Testing six moments of four fermion modes

The c are fermion operators, and n = c†c. Does any state have these means?
  (a) ⟨n₁n₃⟩ = 0.2, ⟨n₂n₃⟩ = 0.1, ⟨n₃n₄⟩ = 0.4, ⟨n₃c†₁c₂⟩ = 0.1, ⟨n₃c†₁c₄⟩ = 0, ⟨n₃c†₂c₄⟩ = 0.2
  (b) ⟨n₁n₃⟩ = 0.4, ⟨n₂n₃⟩ = 0.4, ⟨n₃n₄⟩ = 0.1, ⟨n₃c†₁c₂⟩ = 0.4, ⟨n₃c†₁c₄⟩ = 0, ⟨n₃c†₂c₄⟩ = 0.2
  (c) ⟨n₁n₃⟩ = 0.2, ⟨n₂n₃⟩ = 0.3, ⟨n₃n₄⟩ = 0.9, ⟨n₃c†₁c₂⟩ = −0.1, ⟨n₃c†₁c₄⟩ = −0.3, ⟨n₃c†₂c₄⟩ = −0.3
  (d) ⟨n₁n₃⟩ = 0.1, ⟨n₂n₃⟩ = 0.4, ⟨n₃n₄⟩ = 0.1, ⟨n₃c†₁c₂⟩ = −0.2, ⟨n₃c†₁c₄⟩ = 0, ⟨n₃c†₂c₄⟩ = −0.1

(a) For A = x₁·c₃c₁ + x₂·c₃c₂ + x₃·c₄c₃ with real x, every state has ⟨A†A⟩ = xᵀMx ≥ 0 (the D condition). Here Mᵢⱼ is the real part of ⟨Oᵢ†Oⱼ⟩, for the operators O in A. The given means are real, so the adjoint of each operator has the same mean:
  M₁₁ = ⟨n₁n₃⟩; M₁₂ = ⟨n₃c†₁c₂⟩; M₁₃ = −⟨n₃c†₁c₄⟩
  M₂₂ = ⟨n₂n₃⟩; M₂₃ = −⟨n₃c†₂c₄⟩
  M₃₃ = ⟨n₃n₄⟩
With the given numbers, M = [[0.2, 0.1, 0], [0.1, 0.1, −0.2], [0, −0.2, 0.4]]. No principal 2 × 2 minor is negative. Completing squares,
  10xᵀMx = (1/2)(2x₁ + x₂)² + (1/2)(x₂ − 4x₃)² − 4x₃².

The squared forms are independent, so a negative coefficient makes xᵀMx negative for some x, and no state has these means. For example, A = c₃c₁ − 2c₃c₂ − c₄c₃ demands ⟨n₁n₃⟩ + 4⟨n₂n₃⟩ + ⟨n₃n₄⟩ − 4⟨n₃c†₁c₂⟩ + 2⟨n₃c†₁c₄⟩ − 4⟨n₃c†₂c₄⟩ ≥ 0, but 0.2 + 4·0.1 + 0.4 − 4·0.1 − 4·0.2 = −0.2.

(b) With the given numbers, M = [[0.4, 0.4, 0], [0.4, 0.4, −0.2], [0, −0.2, 0.1]]. Completing squares,
  10xᵀMx = 4(x₁ + x₂)² + (−2x₂ + x₃)² − 4x₂².

No state has these means: A = c₃c₁ − c₃c₂ − c₄c₃ demands ⟨n₁n₃⟩ + ⟨n₂n₃⟩ + ⟨n₃n₄⟩ − 2⟨n₃c†₁c₂⟩ + 2⟨n₃c†₁c₄⟩ − 2⟨n₃c†₂c₄⟩ ≥ 0, but 0.4 + 0.4 + 0.1 − 2·0.4 − 2·0.2 = −0.3.

(c) With the given numbers, M = [[0.2, −0.1, 0.3], [−0.1, 0.3, 0.3], [0.3, 0.3, 0.9]]. Completing squares,
  10xᵀMx = (1/2)(2x₁ − x₂ + 3x₃)² + (9/2)(x₂ + x₃)² − 2x₂².

No state has these means: A = 2c₃c₁ + c₃c₂ − c₄c₃ demands 4⟨n₁n₃⟩ + ⟨n₂n₃⟩ + ⟨n₃n₄⟩ + 4⟨n₃c†₁c₂⟩ + 4⟨n₃c†₁c₄⟩ + 2⟨n₃c†₂c₄⟩ ≥ 0, but 4·0.2 + 0.3 + 0.9 + 4·(−0.1) + 4·(−0.3) + 2·(−0.3) = −0.2.

(d) With the given numbers, M = [[0.1, −0.2, 0], [−0.2, 0.4, 0.1], [0, 0.1, 0.1]]. Completing squares,
  10xᵀMx = (x₁ − 2x₂)² + (x₂ + x₃)² − x₂².

No state has these means: A = 2c₃c₁ + c₃c₂ − c₄c₃ demands 4⟨n₁n₃⟩ + ⟨n₂n₃⟩ + ⟨n₃n₄⟩ + 4⟨n₃c†₁c₂⟩ + 4⟨n₃c†₁c₄⟩ + 2⟨n₃c†₂c₄⟩ ≥ 0, but 4·0.1 + 0.4 + 0.1 + 4·(−0.2) + 2·(−0.1) = −0.1.